Is there a complete gap above band 1 of a hexagonal lattice with plane group p3?

An atom in the infinite continuum has H = −∇² + V with

V = −1.5 [sin x − sin y − sin(x − y)] + 1.5 [sin(2x − y) − sin(x − 2y) − sin(x + y)] − [sin 2x − sin 2y − sin(2x − 2y)].

The coordinates are the phases bᵢ·r of the cell's reciprocal basis, so ∇² = ∂x² + ∂x∂y + ∂y², with energies in units of ħ²b₁²/2m. Reciprocal vectors G = (h, j) have integer entries, and |G|² = h² + hj + j². Bound Δ = min E₂(k) − max E₁(k), over the whole Brillouin zone of the primitive cell.

Bounds are rounded outwards (lower ones down, upper ones up), and squared distances are rounded up. Percentages and bounds on Δ come from the printed numbers, unless marked “before rounding” or “by slope”.

Term by term V ≥ −(1.5×3 + 1.5×3 + 1×3) = −12, and subdividing the cell proves V ≥ v = −5.74. Treated as separate oscillators (uncertified), the wells give no gap above band 1, to the digits shown.

well at (in units of π) | per primitive cell | V | curvatures κ | quanta √(2κ) | lowest level
(0.21, 0.75) | 3 | −5.73 | 7.17, 9.06 | 3.79, 4.26 | −1.71
(4/3, 2/3) | 1 | 1.30 | 3.25, 3.25 | 2.55, 2.55 | 3.85

Symmetry and time reversal leave 1/6 of the zone, a triangle with corners Γ = (0, 0), K′ = (2/3, −1/3) and K = (1/3, 1/3), where |k|² ≤ 1/3. Plane waves up to a cutoff give upper bounds. On the rest H(k) ≥ d(G) = (|G| − |k|max)² − 5.74. If every d exceeds −2, subtracting Σ V|G⟩⟨G|V/(d + 2) over them (Schur) gives a lower matrix, whose levels below −2 are lower bounds at every k. Where a coarse search puts the edges, the two matrices give:

G² up to | waves | least d | E₁ at K′ | E₂ at K′
3 | 13 | (√4 − 0.577)² − 5.74 ≈ −3.7 | ≤ −1.869, no lower bound | ≤ −1.405, no lower bound
4 | 19 | (√7 − 0.577)² − 5.74 ≈ −1.5 | [−10.071, −2.064] | [−6.733, −1.814]
13 | 55 | (√16 − 0.577)² − 5.74 ≈ 6.0 | [−2.405, −2.389] | [−2.140, −2.125]
27 | 97 | (√28 − 0.577)² − 5.74 ≈ 16.5 | [−2.39820, −2.39794] | [−2.13357, −2.13316]
49 | 187 | (√52 − 0.577)² − 5.74 ≈ 38.3 | [−2.398126, −2.398125] | [−2.133459, −2.133457]

With 187 waves, the symmetry points and corners show that Δ ≤ −2.133 + 2.399 = 0.266:

k | levels for V = 0 | E₁ | E₂
Γ | 0, 1 (×6) | [−2.413, −2.412] | [−2.111, −2.110]
M = (1/2, 0) | 1/4 (×2) | [−2.400, −2.399] | [−2.132, −2.131]
K′ | 1/3 (×3) | [−2.399, −2.398] | [−2.134, −2.133]

In between, use that H(k) − |k|² is affine in k. Cut the domain into six cells and freeze the lowest state of each centre. Its energy is at least E₁ and convex in k, so the corners prove E₁ ≤ −2.365:

corners | top Ritz value there
Γ, (1/3, −1/6), (1/6, 1/6) | −2.387, −2.378, −2.378
(1/6, 1/6), (1/3, −1/6), (1/3, 1/12) | −2.389, −2.376, −2.392
(1/6, 1/6), (1/3, 1/12), K | −2.387, −2.392, −2.365
(1/3, −1/6), (1/2, 0), (1/3, 1/12) | −2.375, −2.381, −2.392
(1/3, −1/6), K′, (1/2, 0) | −2.375, −2.368, −2.372
(1/3, 1/12), (1/2, 0), K | −2.391, −2.383, −2.367

For E₂, cut the domain afresh, and in each cell add to the lower matrix a large multiple of the projector on the centre's lowest state. That has rank one, so the least eigenvalue μ is still at most E₂. For any point c, μ − |k − c|² is concave in k, so its least value at the corners bounds the whole cell. With rounded entries this gives E₂ ≥ −2.167:

corners | μ there | c | squared distance to c | least difference
Γ, (1/3, −1/6), (1/6, 1/6) | −2.121, −2.134, −2.130 | (0.19, −0.01) | 0.035, 0.023, 0.028 | −2.158
(1/6, 1/6), (1/3, −1/6), (1/3, 1/12) | −2.125, −2.130, −2.132 | (0.28, −0.01) | 0.025, 0.020, 0.017 | −2.150
(1/6, 1/6), (1/3, 1/12), K | −2.131, −2.129, −2.144 | (0.26, 0.26) | 0.027, 0.024, 0.017 | −2.161
(1/3, −1/6), (1/2, 0), (1/3, 1/12) | −2.128, −2.139, −2.129 | (0.43, −0.07) | 0.029, 0.015, 0.019 | −2.157
(1/3, −1/6), K′, (1/2, 0) | −2.134, −2.144, −2.134 | (0.52, −0.19) | 0.032, 0.022, 0.033 | −2.167
(1/3, 1/12), (1/2, 0), K | −2.132, −2.135, −2.142 | (0.41, 0.18) | 0.023, 0.025, 0.018 | −2.160

Conversely, E₁ ≥ −2.3981256 at K′ and E₂ ≤ −2.1334578 at K, so Δ ≤ 0.2646678. The slack is the distance to that, as a share of its size. Now bisect the worst cell repeatedly, each half keeping its parent's bound if that is better. Here the corner values and distances aren't rounded. For comparison, the last column uses only that √(E + 5.74) has slope at most 1 in k, with at least as many cells.

cells | max E₁ ≤ | min E₂ ≥ | Δ ≥ | slack | time | Δ ≥, by slope
1 + 1 | −2.286 | −2.278 | 0.008 | 97% | 0.1 s | −2.208
6 + 6 | −2.365 | −2.165 | 0.200 | 24% | 0.7 s | −1.026
24 + 24 | −2.389 | −2.140 | 0.249 | 5.9% | 2.6 s | −0.381
100 + 100 | −2.3972 | −2.1338 | 0.2634 | 0.48% | 11 s | −0.058
400 + 400 | −2.3981244 | −2.1334582 | 0.2646662 | 0.00060% | 45 s | 0.104

So 0.2646662 ≤ Δ ≤ 0.2646678, and the gap is complete. Before rounding, the cutoff's uncertainty in the two levels behind the upper bound makes up 27% of this interval. Discarding the cells whose bounds rule them out puts the maximum within 0.096 of K′ and the minimum within 0.024 of K, up to symmetry.

The same proof at other depths gives:

V scaled by | max E₁ | min E₂ | Δ
0.25 | [−0.150, −0.148] | [0.128, 0.129] | [0.276, 0.279]
0.5 | [−0.803, −0.802] | [−0.443, −0.441] | [0.359, 0.362]
0.75 | [−1.560, −1.558] | [−1.232, −1.231] | [0.326, 0.329]
1 | [−2.3981256, −2.3981244] | [−2.1334582, −2.1334578] | [0.2646662, 0.2646678]